A particle in a convex heptagon

The vertices are A(1, 0), B(8, 1), C(7, 4), D(6, 5), E(3, 6), F(1, 6) and G(0, 1). Bound the lowest eigenvalue λ of the continuum −∇² with hard walls.

Bounds are rounded outwards (lower ones down, upper ones up), and mean energies are rounded up. Gaps and errors come from the printed bounds.

Each side has a linear function d that vanishes on it, and a point's distance from it is d/|∇d|.

side | function | length | value at (4, 3) | length/distance
AB | d₁ = 7y + 1 − x | 5√2 | 18 | 25/9
BC | d₂ = 25 − 3x − y | √10 | 10 | 1
CD | d₃ = 11 − x − y | √2 | 4 | 1/2
DE | d₄ = 21 − x − 3y | √10 | 8 | 5/4
EF | d₅ = 6 − y | 2 | 3 | 2/3
FG | d₆ = 5x + 1 − y | √26 | 18 | 13/9
GA | d₇ = x + y − 1 | √2 | 6 | 1/3

The area is S = 35, the perimeter P = 23.323, and the last column adds up to Q = 7.9722. As 8d₁ + 17d₄ + 5d₆ = 370, the inradius is R ≤ 370/(40√2 + 17√10 + 5√26) ≤ 2.725. With j = 2.4048255… the first zero of J₀, the classical inequalities for convex regions give:

name | inequality | bound
Hersch | λ ≥ (π/2R)² | 0.3322
Makai | λ ≥ (πP/4S)² | 0.2739
Faber–Krahn | λ ≥ πj²/S | 0.5190
Pólya–Szegő | λ ≤ j²Q/2S | 0.6587
Pólya | λ ≤ (πP/2S)² | 1.096

Next, |∇ψ|² = (1/10)(∂xψ − 3∂yψ)² + (1/10)(3∂xψ + ∂yψ)². The longest chords in these directions are (21/11)×(1, −3) (between F and (32/11, 3/11)) and (12/5)×(3, 1) (between G and (36/5, 17/5)). On a chord t×v, the squared derivative along v costs at least π²/t², so λ ≥ π²(121/4410 + 5/288) ≥ 0.4421.

Barta's bound is the infimum of −∇²φ/φ for a positive φ. With φ = d₁^0.9 d₂^0.6 d₃^0.1 d₄^0.7 d₅^0.2 d₆^0.9 d₇^0.2 that ratio is

4.5/d₁² + 2.4/d₂² + 0.18/d₃² + 2.1/d₄² + 0.16/d₅² + 2.34/d₆² + 0.32/d₇² + 4.32/(d₁d₂) + 1.08/(d₁d₃) + 25.2/(d₁d₄) + 2.52/(d₁d₅) + 19.44/(d₁d₆) − 2.16/(d₁d₇) − 0.48/(d₂d₃) − 5.04/(d₂d₄) − 0.24/(d₂d₅) + 15.12/(d₂d₆) + 0.96/(d₂d₇) − 0.56/(d₃d₄) − 0.04/(d₃d₅) + 0.72/(d₃d₆) + 0.08/(d₃d₇) − 0.84/(d₄d₅) + 2.52/(d₄d₆) + 1.12/(d₄d₇) − 0.36/(d₅d₆) + 0.08/(d₅d₇) − 1.44/(d₆d₇).

Exact Bernstein coefficients on 15 triangles show it to be at least 0.403. At (3.6, 3.4), where d = (21.2, 10.8, 4, 7.2, 2.6, 15.6, 6), it is 0.4048. This bound is below Faber–Krahn's.

Crouzeix–Raviart elements prove λ₂ ≥ 1.23, so Temple's bound is mean − variance/(1.23 − mean). The trial states are d₁d₂d₃d₄d₅d₆d₇ times a polynomial. The mean energy and variance below belong to the polynomial that is best for Temple, and Rayleigh's upper bound has its own.

degree | terms | mean | variance | Temple | Rayleigh | gap/Rayleigh | time
0 | 1 | 0.8043 | 0.420 | no bound | 0.8043 | – | 10 ms
1 | 3 | 0.7172 | 0.1705 | 0.3847 | 0.6844 | 44% | 10 ms
2 | 6 | 0.6833 | 0.145 | 0.4180 | 0.6330 | 34% | 10 ms
4 | 15 | 0.685784 | 0.13153 | 0.4440 | 0.6011 | 26% | 20 ms
6 | 28 | 0.6852 | 0.1216 | 0.4619 | 0.5903 | 22% | 40 ms
8 | 45 | 0.68002 | 0.111 | 0.4781 | 0.5863 | 18% | 70 ms

Lehmann–Goerisch with 936 quintic finite-element functions gives 0.5834337 ≤ λ ≤ 0.5834340. Measured from the latter, Temple's error at degree 8 is about 37 times Rayleigh's. At E, with 161.6°, ψ grows as r^1.11, but these polynomials as r².